A lower bound on the ²S energy of Ba⁴⁷⁺, starting from three moments of the distance between electrons

In Ba⁴⁷⁺, N = 9 electrons move around a fixed nucleus of charge Z = 56. In atomic units their nonrelativistic Hamiltonian is H = Σ h_i + Σ 1/r_ij, with h = −½∇² − Z/r and the second sum over the 36 pairs. We bound E, the lowest energy with total spin S = 1/2, orbital angular momentum L = 0 and even parity, in the continuum and not just in a basis set. H conserves those and the z components of S and L, so we fix them all. States and levels of H always mean those of this sector. Working is shown rounded, but the final bounds have been verified in interval arithmetic from the exact integrals. Bounds on E are rounded outwards, and the windows between them come from the printed numbers. Some other working uses unrounded values, so its last digits may not match, and a number printed as zero may only be small.

Shells and pairs
The levels of h are −Z²/2n², which is −1568 for the K shell (1s) and −392 for the L shell (2s and 2p). Call everything orthogonal to them external, or X. There h ≥ −Z²/18 = −174.2. The lowest occupation of the shells is K²L⁷, with a one-electron energy of −(15/8)Z² = −5880. Its only ²S term comes from the configuration 1s² 2s 2p⁶.

The mean of any function of r₁₂ in a pair state is a combination of the direct and exchange radial integrals F^k and G^k of its k-th Legendre component. For Z = 1 these are:
integral | r₁₂ | 1/r₁₂ | 1/r₁₂²
F⁰(1s,1s) | 35/16 | 5/8 | 2/3
F⁰(1s,2s) | 1007/162 | 17/81 | 0.09007
G⁰(1s,2s) | −896/19683 | 16/729 | 512/10935
F⁰(1s,2p) | 2549/486 | 59/243 | 0.08833
G¹(1s,2p) | −896/2187 | 112/2187 | 256/3645
F⁰(2s,2s) | 2167/256 | 77/512 | 4/105
F⁰(2s,2p) | 2001/256 | 83/512 | 17/420
G¹(2s,2p) | −837/256 | 45/512 | 3/56
F⁰(2p,2p) | 1815/256 | 93/512 | 11/210
F²(2p,2p) | −165/256 | 45/512 | 2/21

They scale as 1/Z, Z and Z². Here are the pair states at Z = 56, with the mean number of pairs that the ²S term has in each.
pair | number | integrals | ⟨r₁₂⟩ | ⟨1/r₁₂⟩ | ⟨1/r₁₂²⟩
1s² ¹S | 1 | F⁰ | 0.03906 | 35.00 | 2091
1s2s ¹S | 1/2 | F⁰ + G⁰ | 0.1102 | 12.98 | 429.3
1s2s ³S | 3/2 | F⁰ − G⁰ | 0.1118 | 10.52 | 135.6
1s2p ¹P° | 3 | F⁰ + (1/3)G¹ | 0.09122 | 14.55 | 350.4
1s2p ³P° | 9 | F⁰ − (1/3)G¹ | 0.09610 | 12.64 | 203.6
2s² ¹S | 0 | F⁰ | 0.1512 | 8.422 | 119.5
2s2p ¹P° | 3/2 | F⁰ + (1/3)G¹ | 0.1201 | 10.72 | 182.9
2s2p ³P° | 9/2 | F⁰ − (1/3)G¹ | 0.1590 | 7.438 | 70.93
2p² ¹S | 1 | F⁰ + (2/5)F² | 0.1220 | 12.14 | 283.7
2p² ³P | 9 | F⁰ − (1/5)F² | 0.1289 | 9.188 | 104.5
2p² ¹D | 5 | F⁰ + (1/25)F² | 0.1261 | 10.37 | 176.2
The pairs 2s² ¹S and 2p² ¹S have the same symmetry. The element between them, −G¹(2s,2p)/√3, is 0.03371 for r₁₂ and −2.842 for 1/r₁₂.

The upper bound
Summed over the pairs, the repulsion is 35.00 + (1/2)·12.98 + (3/2)·10.52 + 3·14.55 + 9·12.64 + (3/2)·10.72 + (9/2)·7.438 + 12.14 + 9·9.188 + 5·10.37 = 410.9, so the hydrogenic state has the energy −5469.1. With Z − q in place of Z in its orbitals, it has −(15/8)(Z² − q²) + 7.338(Z − q). That is least at q = 1.96, and gives E ≤ −5476.2. Hydrogenic orbitals with the separate charges 55.6 for 1s, 53.8 for 2s and 52.3 for 2p, made orthogonal in order of n, give E ≤ −5480.4.

A first lower bound
Bazley's inequality says that 1/r₁₂ ≥ Π(Π r₁₂ Π)⁻¹Π for any projector Π on pair states. For each pair we may choose Π according to where the other electrons are, since that commutes with everything that acts on the pair. Take Π to project on the KK, KL or LL pair states, whichever makes the number of K electrons 2. The resulting Hamiltonian conserves the occupation of the shells. With two K electrons, each pair within the K and L shells keeps a repulsion of 1/⟨r₁₂⟩. The exception is 2s² ¹S with 2p² ¹S, whose 2 × 2 matrix has to be inverted. That gives them 7.050 and 8.735, with −1.948 between them. All other pairs keep nothing.

In K²L⁷ the repulsion kept is 25.60 + (1/2)·9.075 + (3/2)·8.943 + 3·10.96 + 9·10.41 + (3/2)·8.325 + (9/2)·6.288 + 8.735 + 9·7.758 + 5·7.927 = 329.1, which gives an energy of −5550.9. In K²L⁶X, the K and L electrons must have spin 0 or 1. Of such terms, 1s² 2s² 2p⁴ ³P keeps the least repulsion, 25.60 + 9.075 + 3·8.943 + 2·10.96 + 6·10.41 + 7.050 + 2·8.325 + 6·6.288 + (1/3)·8.735 + 4·7.758 + (5/3)·7.927 = 254.4. In the same way, each other occupation that occurs in the sector has a floor under its energy.
occupation | one-electron energy ≥ | lowest term | repulsion kept | floor
K²L⁶X | −5662.2 | 1s² 2s² 2p⁴ ³P | 254.4 | −5407.8
K²L⁵X² | −5444.4 | 1s² 2s² 2p³ ⁴S° | 195.9 | −5248.6
KL⁸ | −4704.0 | – | 0 | −4704.0
KL⁷X | −4486.2 | – | 0 | −4486.2
KL⁶X² | −4268.4 | – | 0 | −4268.4
L⁸X | −3310.2 | – | 0 | −3310.2
L⁷X² | −3092.4 | – | 0 | −3092.4
Of the remaining occupations that symmetry doesn't rule out, K²L⁴X³ has the lowest floor, −5081.1.
Every floor is higher, so E ≥ −5551.0.

Spending the spare energy
The other occupations have energy to spare, and we can trade it for more repulsion in the lowest one. Write V = 1/r₁₂, W = Π(Π r₁₂ Π)⁻¹Π and Q = 1 − Π. Bazley's inequality loses Δ = ΠVΠ − W. For any operator Y, expanding (1 − r₁₂Y)†V(1 − r₁₂Y) ≥ 0 gives V ≥ Y + Y† − Y†r₁₂Y. With Y = (1 − τ)W + τVΠ, that is V ≥ ΠVΠ − (1 − τ)²Δ + τ(QVΠ + ΠVQ). The last term takes the pair out of Π, and we remove it by completing a square with any κ > 0:
V ≥ ΠVΠ − (1 − τ)²Δ − τ²σ²/κ − κQ, where σ² = ΠV²Π − (ΠVΠ)².
The best τ is Δκ/(Δκ + σ²), which recovers τΔ. In return, a pair that is outside Π now attracts with strength κ. We use this only where the other electrons' shells are those of K²L⁷ less a pair in Π, with its own κ and τ for KK, KL and LL pairs, and keep Bazley's inequality elsewhere.

For example, 1s2p ³P° has Δ = 12.64 − 1/0.09610 = 2.23 and σ² = 203.6 − 12.64² = 43.8. For small κ a class of pairs recovers about κΔ²/σ². Q can be divided as well. Let a pair with both electrons external pay κ′ in place of κ. If σ′² is the share of σ² that comes from such states, then σ²/κ becomes (σ² − σ′²)/κ + σ′²/κ′. Finding σ′² takes further exact integrals, beyond the three moments. Summed over the pairs:
pairs | Δ | σ² | σ′² | Δ²/σ²
KK | 9.40 | 866 | 601 | 0.10
KL | 35.2 | 978 | 363 | 1.3
LL | 37.2 | 825 | 489 | 1.7

Each other occupation pays for every pair whose removal leaves the same shells as removing a pair from K²L⁷. Its spare energy, the height of its floor above −5550.9, has to cover both that payment and the gain in the bound.
occupation | spare energy | payment
K²L⁶X | 143.2 | 2κ_KL + 6κ_LL
K²L⁵X² | 302.4 | κ′_LL
KL⁸ | 846.9 | 8κ_KK + 28κ_KL
KL⁷X | 1065 | κ_KK + 7κ_KL
KL⁶X² | 1282 | κ′_KL
L⁸X | 2241 | 8κ_KK
L⁷X² | 2458 | κ′_KK

The occupation with the least to spare for each payment is K²L⁶X. A unit of its spare energy buys at first 1.3/2 = 0.63 from KL pairs or 1.7/6 = 0.28 from LL pairs, if κ′ = κ. It pays nothing for KK pairs, so only the other occupations limit κ_KK. We optimize the prices in several forms, to two digits, and note which occupation has the least left over.
form | κ_KK | κ_KL | κ_LL | κ′_KK | κ′_KL | κ′_LL | least left over | gain
all equal | 14 | 14 | 14 | 14 | 14 | 14 | K²L⁶X | 27.5
only KK pairs | 100 | 0 | 0 | 100 | 0 | 0 | KL⁸ | 4.9
only KK and KL pairs | 6 | 27 | 0 | 6 | 27 | 0 | KL⁸ | 17.9
only KK and LL pairs | 100 | 0 | 20 | 100 | 0 | 20 | K²L⁶X | 22.6
κ′ = κ in each class | 32 | 20 | 12 | 32 | 20 | 12 | KL⁸ | 30.2
all free | 37 | 18 | 10 | 2400 | 1200 | 260 | K²L⁵X² | 42.1

The proof
KK pairs: σ²/κ is 265/37 + 601/2400 = 7.41, so take τ = 0.56 ≈ 9.40/(9.40 + 7.41). The loss is 0.44²·9.40 + 0.56²·7.41 = 4.14.
KL pairs: σ²/κ is 615/18 + 363/1200 = 34.5, so take τ = 0.51 ≈ 35.2/(35.2 + 34.5). The loss is 0.49²·35.2 + 0.51²·34.5 = 17.4.
LL pairs: σ²/κ is 336/10 + 489/260 = 35.5, so take τ = 0.51 ≈ 37.2/(37.2 + 35.5). The loss is 0.49²·37.2 + 0.51²·35.5 = 18.2.
So K²L⁷ keeps a repulsion of 410.9 − 39.7 = 371.2, for an energy of −5508.8. After paying, the lowest other floors are −5248.6 − 260 = −5508.6 for K²L⁵X², −4704.0 − 8·37 − 28·18 = −5504.0 for KL⁸ and −5407.8 − 2·18 − 6·10 = −5503.8 for K²L⁶X.

Result
−5508.9 ≤ E ≤ −5480.4. The window of 28.5 is 6.9% of the hydrogenic state's repulsion, where Bazley's inequality alone left 70.6.